Boundary terms in a cluster bound for the attractive Hubbard model on the chain of corner-sharing tetrahedra at n = 4/3

Spin-½ electrons move on an infinite one-dimensional lattice with sites A, B and C in each cell. Each cell's bonds, with the far end's cell offset in brackets, are of three types:
  α: A–B, A–C, B–A(1), C–A(1)
  β: B–C
  γ: A–A(1)
Coordination numbers are 6 for A, and 3 for B and C.

  H = −Σ_bonds t T_ij + Σ_sites U d_i,

with T_ij = Σ_σ (c†_iσ c_jσ + h.c.), n_i = n_i↑ + n_i↓ and d_i = n_i↑ n_i↓. Here t = 1 and U = −6. There are n = 4/3 electrons per site, or 4 per cell, and e is the ground-state energy per site.

Take the cluster A0 B0 C0 A1 B1, with sites numbered 1 to 5 in that order. Sites are named by position, so B1 is site B of cell 1. Which equalities between the means of equivalent operators raise its lower bound on e most, once the weights of H's own terms are optimized?

Bounds are rounded outwards (lower ones down, upper ones up). Gaps and percentages come from the printed numbers.

Averaging a ground state over the lattice's symmetries keeps its energy and gives equivalent terms equal means. The equivalent sites are B ~ C. So if a cluster operator h has the same total coefficient, for each type of term, as one cell of H − μ Σ n_i, then 3e − 4μ = ⟨h⟩, which is at least the lowest level λ of h over all sectors of particle number and Sᶻ. Each bound has its own best μ, and a cluster's means refer to a mixture of the lowest states of h with the right density. The cluster has the bonds α 12 13 24 34 45, β 23, γ 14. Equal weights give
  h = −0.8(T_12 + T_13 + T_24 + T_34 + T_45) − (T_14 + T_23) − 3(d_1 + d_4) − 4(d_2 + d_3 + d_5) − μ[0.5(n_1 + n_4) + (2/3)(n_2 + n_3 + n_5)],
and e ≥ −4.7319 at μ ≈ −2.15. The largest sector has 100 states. Some of the means that should agree are (uncertified)
  d_1 0.518, d_4 0.222;
  d_2 0.635, d_3 0.635, d_5 0.906;
  T_12 0.285, T_13 0.285, T_24 0.428, T_34 0.428, T_45 0.691;
  n_1 1.197, n_4 0.659;
  n_2 1.365, n_3 1.365, n_5 1.879.
The optimized weights, at μ = −2.33, round to
  h = −1.73(T_12 + T_13)/2 − 2.07(T_24 + T_34)/2 − 0.2 T_45 − T_23 − T_14 − 1.27 d_1 − 4.73 d_4 − 12.05(d_2 + d_3)/2 + 0.05 d_5 + 0.32 n_1 + 2.01 n_4 + 4.71(n_2 + n_3)/2 − 0.05 n_5.
With 0, 1, 2, … electrons the lowest levels are about 0.00, −1.34, −4.09, −4.15, −4.45, −4.509, −4.530, −4.530, −4.533, −4.04, −4.02. The proved minimum gives e ≥ [−4.5333 − 2.33 × 4]/3 ≥ −4.6178. A separate certificate, not shown, has less rounded coefficients, and its own minimum over all particle numbers gives −4.6169.

Upper bounds come from trial states. Uncorrelated sites, filled at random so as to minimize just the on-site terms, have energy −4. A BCS state (on-site pair amplitudes up to 0.40) gives e ≤ −4.4635. Matrix-product states of bond dimension 16 and 40 give e ≤ −4.4995 and −4.5003. A gap is the distance from a lower bound to −4.5003, relative to the energy −4 + 4.5003 = 0.5003 gained over the uncorrelated sites.

If operators F and G are equivalent in the lattice, a multiple of F − G may be added to h, and the best one forces ⟨F⟩ = ⟨G⟩. We write P_ij = c†_i↑ c†_i↓ c_j↓ c_j↑ + h.c., X_ij = Σ_σ (c†_iσ c_jσ + h.c.) n_i,−σ, Y_ij = Σ_σ (c†_iσ c_jσ + h.c.)(n_i,−σ − n_j,−σ)² and R_kij = c†_k↑ c†_k↓ (c_i↓ c_j↑ + c_j↓ c_i↑) + h.c. For the five types of operator whose means disagree most, among simple ones on up to three orbitals, imposing just the most violated relation gives
  R_245 − R_524, with mean 0.095: e ≥ −4.6147;
  R_345 − R_534, with mean 0.095: e ≥ −4.6147;
  X_45 − X_13, with mean 0.094: e ≥ −4.6064;
  Y_13 − Y_45, with mean 0.084: e ≥ −4.6074;
  n_5 T_34 − n_3 T_45, with mean 0.070: e ≥ −4.6161.
Each step below makes such trials and keeps the best, reoptimizing all coefficients. An arrow is a translation, and ~ another symmetry.
step | F | G | their sites | ⟨F⟩, ⟨G⟩ before | both after | lower bound | its rise as a share of the starting gap
1 | X_45 | X_13 | A1 B1 ~ A0 C0 | 0.167, 0.073 | 0.083 | −4.6064 | 9.0%
2 | X_54 | X_31 | B1 A1 ~ C0 A0 | 0.349, 0.236 | 0.263 | −4.5985 | 6.8%
3 | n_1 n_3 | n_4 n_5 | A0 C0 ~ A1 B1 | 1.056, 1.020 | 1.046 | −4.5982 | 0.3%
4 | Y_24 | Y_45 | B0 A1 ~ A1 B1 | 0.415, 0.383 | 0.400 | −4.5972 | 0.9%
5 | P_13 | P_45 | A0 C0 ~ A1 B1 | 0.323, 0.291 | 0.307 | −4.5966 | 0.5%
6 | n_3 T_45 | n_5 T_34 | C0 A1 B1 ~ B1 C0 A1 | 0.864, 0.828 | 0.833 | −4.5963 | 0.3%
7 | d_1 T_24 | d_4 T_12 | A0 B0 A1 ~ A1 A0 B0 | 0.079, 0.055 | 0.062 | −4.5959 | 0.3%
8 | n_1 T_34 | n_1 T_24 | A0 C0 A1 ~ A0 B0 A1 | 0.177, 0.156 | 0.166 | −4.5958 | 0.1%
9 | n_3 T_12 | n_3 T_24 | C0 A0 B0 ~ C0 B0 A1 | 0.850, 0.803 | 0.829 | −4.5956 | 0.2%
10 | P_34 | P_12 | C0 A1 ~ A0 B0 | 0.316, 0.296 | 0.310 | −4.5955 | 0.1%
11 | n_1 T_23 | n_4 T_23 | A0 B0 C0 ~ A1 B0 C0 | 0.080, 0.052 | 0.067 | −4.5954 | 0.1%
12 | P_24 | P_45 | B0 A1 ~ A1 B1 | 0.318, 0.301 | 0.308 | −4.5952 | 0.2%

At step 2 the largest mismatch, 0.249 between P_13 and P_45, would have gained 0.0042, against 0.0079 for the one kept.

Optimizing the weights of H's terms imposes 10 relations and gives −4.6169. Whole families, with S_i the spin at i and S_ij = ½ c†_i σ c_j + h.c. (σ being the Pauli matrices), add to that:
family | more relations | lower bound | share of that gap closed
+ X_ij | 12 | −4.5966 | 17%
+ Y_ij | 4 | −4.6059 | 9.4%
+ S_i·S_j | 4 | −4.6067 | 8.7%
+ n_k S_i·S_j | 10 | −4.6099 | 6.0%
+ d_k S_i·S_j | 10 | −4.6099 | 6.0%
+ R_kij | 10 | −4.6130 | 3.3%
+ d_k T_ij | 10 | −4.6148 | 1.8%
+ n_k T_ij | 10 | −4.6149 | 1.7%
+ S_k·S_ij | 10 | −4.6151 | 1.5%
+ n_i d_j | 12 | −4.6152 | 1.5%
+ d_i d_j | 4 | −4.6157 | 1.0%
+ n_i n_j | 4 | −4.6163 | 0.5%
+ P_ij | 4 | −4.6167 | 0.2%
+ the families on up to two orbitals together | 44 | −4.5907 | 22%
+ the families on up to three orbitals together | 106 | −4.5881 | 25%
The first eight families' largest mismatches at the optimized weights are X_45 0.167 against X_12 0.073; Y_12 0.436 against Y_45 0.352; S_4·S_5 −0.013 against S_1·S_3 −0.024; n_2 S_4·S_5 −0.023 against n_5 S_2·S_4 −0.041; d_2 S_4·S_5 −0.011 against d_5 S_2·S_4 −0.020; R_245 −0.070 against R_524 −0.165; d_5 T_34 0.408 against d_3 T_45 0.366; n_5 T_34 0.829 against n_3 T_45 0.759.
The family n_k n_i n_j, with two relations, gains next to nothing alone and has no row. The last row took 12 s from a warm start, and the twelve chosen relations reach 75% of its gain over their starting point.

The gap 0.0878 of the best bound splits among the terms of H by the difference of their uncertified means:
term | coefficient per site | mean in the bound | in the best trial state | part of the gap
d_i on A | −2 | 0.25838 | 0.25594 | 0.005
d_i on B and C | −4 | 0.79364 | 0.79425 | −0.002
T_ij on α bonds | −4/3 | 0.39493 | 0.49221 | −0.130
T_ij on β bonds | −1/3 | 0.04748 | 0.01723 | 0.010
T_ij on γ bonds | −1/3 | 1.06317 | 0.44834 | 0.205

Result: −4.5881 ≤ e ≤ −4.5003, a gap of 18%. The lower bound comes from adding the families on up to three orbitals together, by a separate certificate that is not shown. The best mean-field energy found, −4.4635, is too high by 0.0368 to 0.1246.